Ground-state bootstrap of a Kerr oscillator and one linear mode with two-photon driving

Bosonic modes a and b have, with no cut-off on the number of quanta,
  H = a†²a² + a†a + 0.5(a†² + a²) + b†b − 0.25(a†b + b†a).
Bound its lowest eigenvalue E₀ on both sides.

Bounds, including derived ones, are rounded outwards (lower ones down, upper ones up). Widths and growth factors come from the printed numbers, and keep two significant digits.

Means are taken in a ground state, averaged over (a, b) → (−a, −b) and complex conjugation, so they are real. The equations of motion are
  [a, H] = 2a†a² + a† + a − 0.25b
  [b, H] = −0.25a + b
Stationarity, ⟨[O, H]⟩ = 0, gives
  O = a²: 4⟨a†a³⟩ + 4⟨a²⟩ + 2⟨a†a⟩ − 0.5⟨ab⟩ + 1 = 0
  O = a†b: −2⟨a†b†a²⟩ − 0.25⟨a†a⟩ − ⟨ab⟩ + 0.25⟨b†b⟩ = 0
  O = ab: 2⟨a†a²b⟩ − 0.25⟨a²⟩ + 2⟨ab⟩ + ⟨b†a⟩ − 0.25⟨b²⟩ = 0
  O = b²: −0.5⟨ab⟩ + 2⟨b²⟩ = 0
No operator lowers the ground energy, so ⟨O†[H, O]⟩ ≥ 0:
  O = a: −2⟨a†²a²⟩ − ⟨a²⟩ − ⟨a†a⟩ + 0.25⟨b†a⟩ ≥ 0
  O = a†: 2⟨a†²a²⟩ + ⟨a²⟩ + 5⟨a†a⟩ − 0.25⟨b†a⟩ + 1 ≥ 0
  O = b: 0.25⟨b†a⟩ − ⟨b†b⟩ ≥ 0
  O = b†: −0.25⟨b†a⟩ + ⟨b†b⟩ + 1 ≥ 0
  O = a†a: −2⟨a²⟩ + 0.25⟨b†a⟩ ≥ 0
  O = a†b: 2⟨a†²b†a²b⟩ + 0.25⟨a†b†a²⟩ + ⟨b†a²b⟩ + 4⟨a†b†ab⟩ − 0.25⟨b†²ab⟩ + 0.25⟨b†a⟩ ≥ 0

For a short certificate, H equals −0.134 + Σ v†Gv, where the positive pivots of G's Gaussian elimination show that it is a sum of squares:
  v = (a², 1), G = [1, 0.271; 0.271, 0.07537], pivots ≈ 1.0, 0.0019
    v†Gv = a†²a² + 0.271(a†² + a²) + 0.07537
  v = (b, b†, a, a†), G = [0.99857, 0, −0.258, −0.0304; 0, 0.00143, 0.0304, 0.008; −0.258, 0.0304, 0.9428, 0.229; −0.0304, 0.008, 0.229, 0.0572], pivots ≈ 1.0, 0.0014, 0.23, 1.7×10⁻⁴
    v†Gv = 0.229(a†² + a²) + a†a − 0.25(a†b + b†a) + b†b + 0.05863
So E₀ ≥ −0.134.

By themselves, squares O†O with O above weight 2 add nothing, since their leading terms can't cancel. They count in the rows that impose both ⟨O†O⟩ ≥ 0 and ⟨O†[H, O]⟩ ≥ 0. The weights are 1 for a and 2 for b. The table has the least and greatest ⟨H⟩ that the constraints allow, for all O up to a weight, from exactly checked semidefinite duals. The width between them is relative to 0.128, the best upper bound's gain over the best coherent state, whose energy is about −0.00098.

constraints | free moments | lower | upper | width | seconds
squares only | 9 | −0.1313 | none | — | 0.02
both, weight 2 | 9 | −0.1313 | −0.114 | 0.14 | 0.05
both, weight 3 | 20 | −0.1291271 | −0.12894 | 0.0015 | 0.3
both, weight 4 | 35 | −0.129117575 | −0.129117572 | 2.3×10⁻⁸ | 0.3

A trial state with 30 oscillator states a mode gives E₀ ≤ −0.129117573. With constraints left out at weight 3, each bound's distance from the opposite end of the best interval, [−0.129117575, −0.129117573], grows by the factor in brackets:

restriction | lower | upper
O above weight 2 only annihilates | −0.1309 (×190) | −0.114 (×85)
O above weight 2 has at most one creation operator | −0.129132 (×1.5) | −0.114 (×85)
no O above weight 2 mixes modes | −0.1291271 (×1.0) | −0.12894 (×1.0)
⟨O†[H, O]⟩ ≥ 0 only to weight 2, stationarity kept | −0.1291271 (×1.0) | −0.1241 (×28)
⟨O†O⟩ only to weight 2 | −0.1310 (×200) | −0.12859 (×3.0)

With ⟨H⟩ at most the trial state's energy, the constraints bound other means, beside uncertified values.

mean of | certified at weight 3 | an optimum with squares only
a†a | [0.06721, 0.06724] | 0.070
b†b | [0.001247, 0.001251] | 0.0014
a†²a² | [0.06932, 0.06933] | 0.073
a†² + a² | [−0.52476, −0.52471] | −0.54
a†b + b†a | [0.01819, 0.01821] | 0.019
a†b† + ab | [−0.07001, −0.06996] | −0.074

The best coherent state, rounded to a = 0.2i and b = 0, gives E₀ ≤ 0.002. On the Fock states |0, 0⟩, |1, 1⟩, |2, 0⟩, |4, 0⟩,
  H = [0, 0, 0.5√2, 0; 0, 2, −0.25√2, 0; 0.5√2, −0.25√2, 4, √3; 0, 0, √3, 16],
and the vector (1, −0.03, −0.18, 0.02) gives E₀ ≤ −0.12871. The ratio ⟨a†²a²⟩/⟨a†a⟩² is in [15.332, 15.349], so the quanta are bunched. The variance of a + a† is in [0.6096, 0.6098], below the vacuum's 1.